Temple's inequality for hard-core bosons on a wheel with seven spokes

The bonds ⟨ij⟩ are 1–2, 1–7, 1–8, 2–3, 2–8, 3–4, 3–8, 4–5, 4–8, 5–6, 5–8, 6–7, 6–8, 7–8. N bosons, at most one to a site, have H = Σ [V nᵢnⱼ − t(bᵢ†bⱼ + bⱼ†bᵢ)]. Enclose the lowest eigenvalue E₀ for
  (a) N = 5; t = 3; V = −1
  (b) N = 5; t = 1; V = 3

Bounds on energies and overlaps are rounded outwards (lower ones down, upper ones up). Percentages come from the rounded numbers as printed.

(a) No off-diagonal element is positive, so by Perron–Frobenius some ground state is nonnegative and has every symmetry. Up to the site permutations (1 2 3 4 5 6 7) and (1 2)(3 7)(4 6), the amplitudes (with their weights) are ψ₁ on 11111000 (7), ψ₂ on 11110100 (7), ψ₃ on 11110001 (7), ψ₄ on 11101100 (7), ψ₅ on 11101001 (14), ψ₆ on 11011001 (7), ψ₇ on 11010101 (7). The weight w counts the configurations that share an amplitude. H is symmetric for the squared norm Σ wψ², and ⟨H⟩ = Σ wψ(Hψ)/Σ wψ². On the amplitudes, H acts as
  (Hψ)₁ = −4ψ₁ − 6ψ₂ − 6ψ₃ − 6ψ₅ − 3ψ₆
  (Hψ)₂ = −6ψ₁ − 3ψ₂ − 3ψ₃ − 6ψ₄ − 6ψ₅ − 6ψ₇
  (Hψ)₃ = −6ψ₁ − 3ψ₂ − 7ψ₃ − 6ψ₅
  (Hψ)₄ = −6ψ₂ − 9ψ₄ − 6ψ₅ − 6ψ₆ − 3ψ₇
  (Hψ)₅ = −3ψ₁ − 3ψ₂ − 3ψ₃ − 3ψ₄ − 9ψ₅ − 3ψ₆ − 3ψ₇
  (Hψ)₆ = −3ψ₁ − 6ψ₄ − 6ψ₅ − 6ψ₆ − 6ψ₇
  (Hψ)₇ = −6ψ₂ − 3ψ₄ − 6ψ₅ − 6ψ₆ − 11ψ₇

Delete row and column 5. What is left maps (3, 4, 2, 5, 4, 5) to (−60, −96, −44, −108, −93, −118), so none of its levels is below the smallest entry-by-entry ratio of the second vector to the first (Barta). By interlacing, the second level of these equations is at least β = −24. Then ⟨(H − E₀)(H − β)⟩ ≥ 0 gives E₀ ≥ ⟨H⟩ − σ²/(β − ⟨H⟩), for a state of variance σ² with ⟨H⟩ < β (Temple), while E₀ ≤ ⟨H⟩.

ψ = (2, 3, 2, 3, 3, 3, 4) has Hψ = (−65, −87, −53, −93, −78, −84, −107), and
  ⟨ψ|ψ⟩ = 28 + 63 + 28 + 63 + 126 + 63 + 112 = 483
  ⟨ψ|Hψ⟩ = −910 − 1827 − 742 − 1953 − 3276 − 1764 − 2996 = −13468
  ⟨Hψ|Hψ⟩ = 29575 + 52983 + 19663 + 60543 + 85176 + 49392 + 80143 = 377475
So ⟨H⟩ = −13468/483 = −1924/69 ≤ −27.8840 and σ² = 377475/483 − (13468/483)² ≈ 4.0011. In terms of the three sums, Temple's bound is (β⟨ψ|Hψ⟩ − ⟨Hψ|Hψ⟩)/(β⟨ψ|ψ⟩ − ⟨ψ|Hψ⟩), so E₀ ≥ [−24·(−13468) − 377475]/[−24·483 + 13468] = −7749/268 ≥ −28.9142.

ψ = (10, 14, 8, 15, 12, 13, 16) has Hψ = (−283, −384, −230, −417, −336, −366, −455), and
  ⟨ψ|ψ⟩ = 700 + 1372 + 448 + 1575 + 2016 + 1183 + 1792 = 9086
  ⟨ψ|Hψ⟩ = −19810 − 37632 − 12880 − 43785 − 56448 − 33306 − 50960 = −254821
  ⟨Hψ|Hψ⟩ = 560623 + 1032192 + 370300 + 1217223 + 1580544 + 937692 + 1449175 = 7147749
So ⟨H⟩ = −254821/9086 = −617/22 ≤ −28.0454 and σ² = 7147749/9086 − (254821/9086)² ≈ 0.1297. Then E₀ ≥ [−24·(−254821) − 7147749]/[−24·9086 + 254821] ≥ −28.0776. This state's squared overlap with the ground state is at least (β − ⟨H⟩)/(β − E₀) (Eckart), and so by the lower bound at least 0.992.

Hence −28.0776 ≤ E₀ ≤ −28.0454, a gap of 0.15% of the trial energy's depth below the best unsymmetrized configuration (at −7). Numerically (uncertified) E₀ ≈ −28.0506, so the lower bound has 84% of the slack.

(b) Now
  (Hψ)₁ = 12ψ₁ − 2ψ₂ − 2ψ₃ − 2ψ₅ − ψ₆
  (Hψ)₂ = −2ψ₁ + 9ψ₂ − ψ₃ − 2ψ₄ − 2ψ₅ − 2ψ₇
  (Hψ)₃ = −2ψ₁ − ψ₂ + 21ψ₃ − 2ψ₅
  (Hψ)₄ = −2ψ₂ + 7ψ₄ − 2ψ₅ − 2ψ₆ − ψ₇
  (Hψ)₅ = −ψ₁ − ψ₂ − ψ₃ − ψ₄ + 17ψ₅ − ψ₆ − ψ₇
  (Hψ)₆ = −ψ₁ − 2ψ₄ − 2ψ₅ + 18ψ₆ − 2ψ₇
  (Hψ)₇ = −2ψ₂ − ψ₄ − 2ψ₅ − 2ψ₆ + 13ψ₇

Delete row and column 4. What is left maps (3, 4, 1, 1, 1, 2) to (23, 23, 9, 6, 9, 14), so β = 23/4.

ψ = (1, 3, 0, 4, 1, 1, 2) has Hψ = (3, 11, −7, 16, 6, 3, 12), and
  ⟨ψ|ψ⟩ = 7 + 63 + 112 + 14 + 7 + 28 = 231
  ⟨ψ|Hψ⟩ = 21 + 231 + 448 + 84 + 21 + 168 = 973
  ⟨Hψ|Hψ⟩ = 63 + 847 + 343 + 1792 + 504 + 63 + 1008 = 4620
So ⟨H⟩ = 973/231 = 139/33 ≤ 4.2122 and σ² = 4620/231 − (973/231)² ≈ 2.2580. Then E₀ ≥ [(23/4)·973 − 4620]/[(23/4)·231 − 973] = 557/203 ≥ 2.7438.

ψ = (5, 12, 2, 15, 3, 4, 6) has Hψ = (22, 48, 14, 61, 7, 19, 25), and
  ⟨ψ|ψ⟩ = 175 + 1008 + 28 + 1575 + 126 + 112 + 252 = 3276
  ⟨ψ|Hψ⟩ = 770 + 4032 + 196 + 6405 + 294 + 532 + 1050 = 13279
  ⟨Hψ|Hψ⟩ = 3388 + 16128 + 1372 + 26047 + 686 + 2527 + 4375 = 54523
So ⟨H⟩ = 13279/3276 = 1897/468 ≤ 4.0535 and σ² = 54523/3276 − (13279/3276)² ≈ 0.2130. Then E₀ ≥ [(23/4)·13279 − 54523]/[(23/4)·3276 − 13279] ≥ 3.9278. This state's squared overlap with the ground state is at least 0.931.

Hence 3.9278 ≤ E₀ ≤ 4.0535, a gap of 2.5% of the trial energy's depth below the best unsymmetrized configuration (at 9). Numerically E₀ ≈ 4.0397, so the lower bound has 89% of the slack.